BeHe₂⁷⁺ as an isosceles triangle with an apex of 150°: a two-sided bound from Temple's inequality, with the next level bounded by Sturmians

An electron moves around these fixed nuclei, with positions (x, y, z) in bohr:
  1: charge 4 at (−0.041, 0, 0)
  2: charge 2 at (0.166, 0.773, 0)
  3: charge 2 at (0.166, −0.773, 0)
E is the ground-state energy. In atomic units, without the constant repulsion between the nuclei, H = −∇²/2 + V, where V is the sum over the nuclei of −(charge)/(distance from the nucleus). Write Δ for ∇².
A variational calculation with many Gaussians gives E ≈ −13.047 (computed). It guides the search, but the proof does not rely on it. The task is to bound E from both sides, without a basis set. Proved bounds are rounded outwards at each step, and the window comes from the printed bounds.

Let E₁ be the next level among states that are even in y and z, as the lowest one is. On these states (H − E)(H − E₁) ≥ 0, as no level lies between. For a trial state with mean ⟨H⟩ < E₁ and variance σ² = ⟨H²⟩ − ⟨H⟩², that gives
  ⟨H⟩ − σ²/(E₁ − ⟨H⟩) ≤ E ≤ ⟨H⟩ (Temple's inequality).
E₁ may be replaced by a proved lower bound that is still above ⟨H⟩, but not by a variational estimate, which is too high. So first bound E₁ from below.

Let T = (k² − ∇²)/2. By the Birman–Schwinger principle, H has as many levels below −k²/2 as −kT⁻¹V has eigenvalues above k. For one nucleus of charge Z, that operator's eigenvalues are Z/n, and its eigenfunctions are the Sturmians of shell n, which are hydrogen-like orbitals that all have the exponent k. Keep the shells n ≤ N on each nucleus, and raise its other eigenvalues to Z/(N + 1). In the inner product ⟨f|T|g⟩, that gives
  −kT⁻¹V ≤ C + F,
where the number C is the sum of Z/(N + 1) over the nuclei, and F is the sum of Z(1/n − 1/(N + 1)) times the projection on each shell that is kept. F has finite rank, so its eigenvalues are those of a small matrix of the Sturmians' overlaps. These are polynomials times exponentials, such as (1 + kR) exp(−kR) for two 1s Sturmians a distance R apart. If C plus F's second largest eigenvalue on these states is at most k, then E₁ ≥ −k²/2. Each step tries one more shell on each group of nuclei, up to N = 3, and keeps the best if it gains enough. Here are the smallest such k, rounded up, as shells are added, where N is listed for the groups of nuclei {1} and {2, 3}:
  N | size of the matrix | C | k | F's two largest eigenvalues | −k²/2, rounded down
  1, 1 | 2 | 4.000 | 4.98 | 2.033, 0.971 | −12.5
  2, 1 | 4 | 3.333 | 4.47 | 2.719, 1.132 | −10.0 (kept)
  1, 2 | 5 | 3.333 | 4.59 | 2.193, 1.256 | −10.6
  3, 1 | 8 | 3.000 | 4.39 | 3.056, 1.389 | −9.7
  2, 2 | 7 | 2.667 | 4.07 | 2.948, 1.403 | −8.3 (kept)
  3, 2 | 11 | 2.333 | 4 | 3.297, 1.658 | −8.0
  2, 3 | 13 | 2.333 | 3.87 | 3.230, 1.530 | −7.5 (kept)
  3, 3 | 17 | 2.000 | 3.79 | 3.589, 1.785 | −7.2 (kept)
At k = 3.79, the condition was verified in interval arithmetic, which proves E₁ ≥ −7.2.

Terms that are alike share a coefficient, and are written as sums:
  Σ is over all the nuclei
  Σ_A is over nucleus 1
  Σ_K is over the pairs (1, 2) and (1, 3), 0.80 apart
  Σ_L is over the pair (2, 3), 1.5 apart
  Σ_T is over the triple (1, 2, 3)
Inside a sum, a, b and d are the electron's distances from the first, second and third nucleus. So |∇a| = 1 and Δa = 2/a, and c = ∇a·∇b is the cosine of the angle between the directions to the two nuclei. Also r² = x² + y² + z².

Now take ψ = P, with P a combination of Slater-like functions, so that Hψ = VP − ΔP/2. The variance is the mean square of Hψ/ψ − ⟨H⟩, the deviation of the local energy. The tables of regions show where that is large, but do not steer the search. Each round scans a fixed list of functions, with exponents and constants sized from the variational calculation, skipping any that are nearly combinations of those in use. Of the candidates that do not raise ⟨H⟩ too far, it keeps the one that gives the least σ². The others shown are sampled afterwards, favouring a low σ² or ⟨H⟩ but leaving out near-ties with the one kept. These rounds are only computed, and the last state is then treated rigorously.

Using the computed E, draw an exponent at random near 0.9√(−2E), and round it. Start with equal orbitals on all the nuclei, P = Σ(exp(−4.4a)).
Then ⟨H⟩ ≈ −9.82 and σ² ≈ 69. Temple's correction is about 69/2.6 ≈ 27.

Round 1. The variance comes from these regions:
  region | probability | share of σ² | mean deviation there
  within 0.2 of nucleus 1 | 8% | 2% | −4.4
  within 0.2 of nucleus 2 or 3 | 14% | 83% | 13
  in between | 59% | 12% | −1.8
  over 0.5 from every nucleus | 19% | 3% | −2.7
Some of the candidates have these Laplacians:
  f = Σ_K(exp(−3.52a − 0.88b)), Δf = Σ_K((−7.04/a − 1.76/b + 0.7744(17 + 8c)) exp(−3.52a − 0.88b)).
  f = Σ_A(exp(−4.4a)), Δf = Σ_A((19.36 − 8.8/a) exp(−4.4a)).
  f = Σ_K(exp(−4.4b)/(1 + a)), Δf = Σ_K((−8.8/(b(1 + a)) + 19.36/(1 + a) − 2/(a(1 + a)²) + 8.8c/(1 + a)² + 2/(1 + a)³) exp(−4.4b)).
  f = Σ_L(exp(−2.2a − 2.2b)/(a + b)), Δf = Σ_L((−4.4/(a(a + b)) − 4.4/(b(a + b)) + 9.68(1 + c)/(a + b) − 2/(a(a + b)²) − 2/(b(a + b)²) + 8.8(1 + c)/(a + b)² + 4(1 + c)/(a + b)³) exp(−2.2a − 2.2b)).
With the coefficients that minimize σ² for each of the 90 candidates, the results include:
  function | its coefficient | ⟨H⟩ | σ²
  Σ_K(exp(−3.52a − 0.88b)) | 15 | −12.99 | 2.16
  Σ_A(exp(−4.4a)) | 20 | −12.97 | 3.15
  Σ_K(exp(−4.4b)/(1 + a)) | −1.6 | −12.52 | 14.1
  Σ_L(exp(−2.2a − 2.2b)/(a + b)) | 66 | −10.79 | 31.1
Keep Σ_K(exp(−3.52a − 0.88b)). Rounded, P = Σ(exp(−4.4a)) + 20 Σ_K(exp(−3.52a − 0.88b)).
Then ⟨H⟩ ≈ −13.00 and σ² ≈ 2.2. Temple's correction is about 2.2/5.8 ≈ 0.38.

Round 2. The variance comes from these regions:
  region | probability | share of σ² | mean deviation there
  within 0.2 of nucleus 1 | 18% | 89% | −1.8
  within 0.2 of nucleus 2 or 3 | 1% | under 0.5% | −0.1
  in between | 61% | 7% | 0.33
  over 0.5 from every nucleus | 20% | 4% | 0.6
Some of the candidates have these Laplacians:
  f = z² exp(−4.4√(0.1 + r²))/(0.1 + r²), Δf = (2/(0.1 + r²) − 30.8z²/((0.1 + r²)√(0.1 + r²)) − 14z²/(0.1 + r²)² + 19.36r²z²/(0.1 + r²)² + 22r²z²/((0.1 + r²)²√(0.1 + r²)) + 8r²z²/(0.1 + r²)³) exp(−4.4√(0.1 + r²)).
  f = x exp(−4.4√(0.1 + r²))/(0.1 + r²), Δf = (−22x/((0.1 + r²)√(0.1 + r²)) − 10x/(0.1 + r²)² + 19.36r²x/(0.1 + r²)² + 22r²x/((0.1 + r²)²√(0.1 + r²)) + 8r²x/(0.1 + r²)³) exp(−4.4√(0.1 + r²)).
  f = Σ_K(exp(−4.4a)/(1 + b)), Δf = Σ_K((−8.8/(a(1 + b)) + 19.36/(1 + b) − 2/(b(1 + b)²) + 8.8c/(1 + b)² + 2/(1 + b)³) exp(−4.4a)).
  f = Σ_K((a − b) exp(−4.4a)), Δf = Σ_K((2/a − 2/b − 17.6 + 8.8b/a + 19.36a − 19.36b + 8.8c) exp(−4.4a)).
With the coefficients that minimize σ² for each of the 89 candidates, the results include:
  function | its coefficient | ⟨H⟩ | σ²
  z² exp(−4.4√(0.1 + r²))/(0.1 + r²) | −2.2 | −12.9957 | 2.08
  x exp(−4.4√(0.1 + r²))/(0.1 + r²) | −0.39 | −12.9939 | 2.13
  Σ_K(exp(−4.4a)/(1 + b)) | 12 | −13.0445 | 0.0909
  Σ_K((a − b) exp(−4.4a)) | −3.7 | −13.0419 | 0.0706
Keep Σ_K((a − b) exp(−4.4a)). Rounded, P = Σ(exp(−4.4a)) + 20 Σ_K(exp(−3.52a − 0.88b)) − 3.7 Σ_K((a − b) exp(−4.4a)).
Then ⟨H⟩ ≈ −13.042 and σ² ≈ 0.071. Temple's correction is about 0.071/5.8 ≈ 0.012.

Round 3. The variance comes from these regions:
  region | probability | share of σ² | mean deviation there
  within 0.2 of nucleus 1 | 21% | 11% | −0.16
  within 0.2 of nucleus 2 or 3 | 1% | 14% | −0.8
  in between | 60% | 26% | −0.04
  over 0.5 from every nucleus | 18% | 49% | 0.35
Some of the candidates have these Laplacians:
  f = Σ_K((b − a) exp(−4.4b)), Δf = Σ_K((−2/a + 2/b − 17.6 + 8.8a/b − 19.36a + 19.36b + 8.8c) exp(−4.4b)).
  f = x² exp(−4.4√(0.3 + r²))/(0.3 + r²), Δf = (2/(0.3 + r²) − 30.8x²/((0.3 + r²)√(0.3 + r²)) − 14x²/(0.3 + r²)² + 19.36r²x²/(0.3 + r²)² + 22r²x²/((0.3 + r²)²√(0.3 + r²)) + 8r²x²/(0.3 + r²)³) exp(−4.4√(0.3 + r²)).
  f = Σ_K((b² − a²) exp(−15b)), Δf = Σ_K((30a²/b − 90b − 225a² + 60ac + 225b²) exp(−15b)).
  f = Σ_K((a + b)² exp(−2.2a − 2.2b)), Δf = Σ_K((4(a + b)/a − 4.4(a + b)²/a + 4(a + b)/b − 4.4(a + b)²/b + 4(1 + c) − 17.6(1 + c)(a + b) + 9.68(1 + c)(a + b)²) exp(−2.2a − 2.2b)).
  f = exp(−4.4√(0.3 + r²)), Δf = (19.36r²/(0.3 + r²) + 4.4r²/((0.3 + r²)√(0.3 + r²)) − 13.2/√(0.3 + r²)) exp(−4.4√(0.3 + r²)).
  f = Σ_K(b² exp(−4.4a)), Δf = Σ_K((6 − 8.8b²/a + 19.36b² − 17.6bc) exp(−4.4a)).
With the coefficients that minimize σ² for each of the 86 candidates, the results include:
  function | its coefficient | ⟨H⟩ | σ²
  Σ_T(abd exp(−1.5a − 1.5b − 1.5d)) | −7.2 | −13.0454 | 0.0343
  Σ_K((b − a) exp(−4.4b)) | 0.38 | −13.0415 | 0.0593
  x² exp(−4.4√(0.3 + r²))/(0.3 + r²) | −3.6 | −13.0427 | 0.0642
  Σ_K((b² − a²) exp(−15b)) | 0.083 | −13.0418 | 0.0662
  Σ_K((a + b)² exp(−2.2a − 2.2b)) | −0.69 | −13.0452 | 0.0379
  exp(−4.4√(0.3 + r²)) | −7.6 | −13.0441 | 0.0519
  Σ_K(b² exp(−4.4a)) | −1.5 | −13.0457 | 0.0401
Keep Σ_T(abd exp(−1.5a − 1.5b − 1.5d)). Rounded, P = Σ(exp(−4.4a)) + 22 Σ_K(exp(−3.52a − 0.88b)) − 3.8 Σ_K((a − b) exp(−4.4a)) − 7 Σ_T(abd exp(−1.5a − 1.5b − 1.5d)).
Then ⟨H⟩ ≈ −13.0454 and σ² ≈ 0.035. Temple's correction is about 0.035/5.8 ≈ 0.0060.
One more round finds a smaller σ², but it is below the search's preset floor on σ², so that state is not kept, and the search stops.

For the last state kept, integration with interval arithmetic on boxes, with separate bounds at the nuclei and far away, gives −13.04586 ≤ ⟨H⟩ ≤ −13.04485 and σ² ≤ 0.0357. Temple's correction is at most 0.0357/5.84 ≤ 0.00612, which proves −13.05198 ≤ E ≤ −13.04485, a window of 0.0071.